Certified bond orders and charges of a sawtooth ring of 5 triangles in the Hubbard model

The 10 sites have one orbital each, and the 15 bonds are 1–2–3–4–5, 1–5, 1–6, 1–7, 2–6, 2–8, 3–8, 3–9, 4–9, 4–10, 5–7 and 5–10. The Hamiltonian is H = −Σ tᵢⱼhᵢⱼ + U Σ nᵢ↑nᵢ↓, where hᵢⱼ = Σσ (c†ᵢσ cⱼσ + h.c.) hops along a bond. The hopping tᵢⱼ is 2 on 1–2, 1–5, 2–3, 3–4 and 4–5, and 1 on the other bonds, with U = 1.

Consider the lowest state of this finite lattice model with six electrons and total spin S = Sᶻ = 0, or the equal mixture if there are several. We bound its expectation values of nine local operators X, such as h₁₂, n₁, n₆↑n₆↓ and S₁·S₂. A bond's order is ⟨hᵢⱼ⟩/2.

Bounds are rounded outwards (lower ones down, upper ones up). Ratios and percentages come from the printed numbers.

The one-electron levels are −4.828, −2.350 (twice), −0.114 (twice), 0.828, 1.114 (twice) and 3.350 (twice), so six free electrons close a shell below a gap of 2.236. A Lanczos vector of spin 0 over 14,400 determinants shows that the lowest singlet has ⟨H⟩ ≤ −18.0281, against −17.9772 for the best determinant found, a correlation energy of 0.0509. So that singlet's ⟨X⟩ lies between the least and greatest values over all moments that obey its ceiling on ⟨H⟩, make ⟨A†B⟩ a positive semidefinite matrix, and have ⟨A†Z⟩ = 0 for Z = Σnᵢ − 6 and the total Sᶻ and S⁺. They are also invariant under spin rotations and the 10 permutations of the sites that preserve H. A and B run over 1, cᵢσ, nᵢ, nᵢ↑nᵢ↓, cᵢ↑cᵢ↓ and the spins Sᵢ and the families below, together with adjoints, spin-rotated images and i ↔ j.

level | added | moments | ⟨H⟩ ≥ | room under the ceiling | room/correlation energy | seconds for all X
1 | nᵢ↓cᵢ↑ on the 10 sites | 66 | −18.0576 | 0.0295 | 58% | 0.9
2 | Sᶻᵢcⱼ↑ + S⁻ᵢcⱼ↓ on the 15 bonds; Sᶻᵢcₖ↑ + S⁻ᵢcₖ↓ on the 20 pairs i, k two bonds apart | 381 | −18.0354 | 0.0073 | 14% | 11
3 | c†ⱼ↓cᵢ↑cᵢ↓ on the 15 bonds; c†ᵢσ cⱼσ′ and cᵢσ cⱼσ′ on the 15 bonds; nᵢcⱼ↑ on the 15 bonds | 936 | −18.0303 | 0.0022 | 4.3% | 72
4 | stationarity conditions, ⟨[H, A†B]⟩ = 0, true of any eigenstate, for A and B of the form cᵢ↑ or nᵢ↓cᵢ↑ | 936 | −18.0302 | 0.0021 | 4.1% | 78

Each end of each interval on ⟨X⟩ has its own verified certificate.

X | free electrons | level 1 | level 2 | level 3 | level 4 | symmetry-averaged trial state
h₁₂ | 1.018 | [0.949, 1.023] | [0.970, 1.007] | [0.9787, 0.9985] | [0.9881, 0.9892] | 0.9888
h₁₆ | 0.887 | [0.874, 0.940] | [0.893, 0.925] | [0.9007, 0.9183] | [0.9090, 0.9102] | 0.9097
h₁₂ − h₁₆ | 0.131 | [0.011, 0.147] | [0.045, 0.113] | [0.0607, 0.0977] | [0.0782, 0.0799] | 0.0791
n₁ | 0.884 | [0.811, 0.886] | [0.831, 0.869] | [0.8403, 0.8604] | [0.8497, 0.8512] | 0.8506
n₆ | 0.316 | [0.314, 0.389] | [0.331, 0.369] | [0.3396, 0.3597] | [0.3488, 0.3503] | 0.3494
n₁↑n₁↓ | 0.195 | [0.138, 0.182] | [0.156, 0.177] | [0.1625, 0.1731] | [0.1673, 0.1688] | 0.1683
n₆↑n₆↓ | 0.025 | [0.011, 0.032] | [0.018, 0.028] | [0.0203, 0.0254] | [0.0223, 0.0237] | 0.0231
S₁·S₂ | −0.097 | [−0.34, 0.31] | [−0.107, −0.090] | [−0.1024, −0.0941] | [−0.1004, −0.0959] | −0.0977
S₁·S₆ | −0.074 | [−0.29, 0.27] | [−0.090, −0.078] | [−0.0863, −0.0811] | [−0.0847, −0.0826] | −0.0837

Level 1 proves that ⟨h₁₂⟩ > ⟨h₁₆⟩. Subtracting level 4's intervals of h₁₂ and h₁₆ would give [0.0779, 0.0802], 1.35 times as wide as bounding the difference itself.

A worse trial state raises the ceiling. At level 3 the interval for h₁₆ then grows like this:

ceiling raised by | room | interval | width/√room
0 | 0.0022 | [0.9007, 0.9183] | 0.38
0.002 | 0.0042 | [0.8972, 0.9215] | 0.37
0.007 | 0.0092 | [0.8911, 0.9270] | 0.37
0.03 | 0.0322 | [0.8742, 0.9412] | 0.37

From the first row to the third, the width goes as the room to the power 0.50, near the ½ expected if the least energy at fixed ⟨X⟩ is quadratic in ⟨X⟩.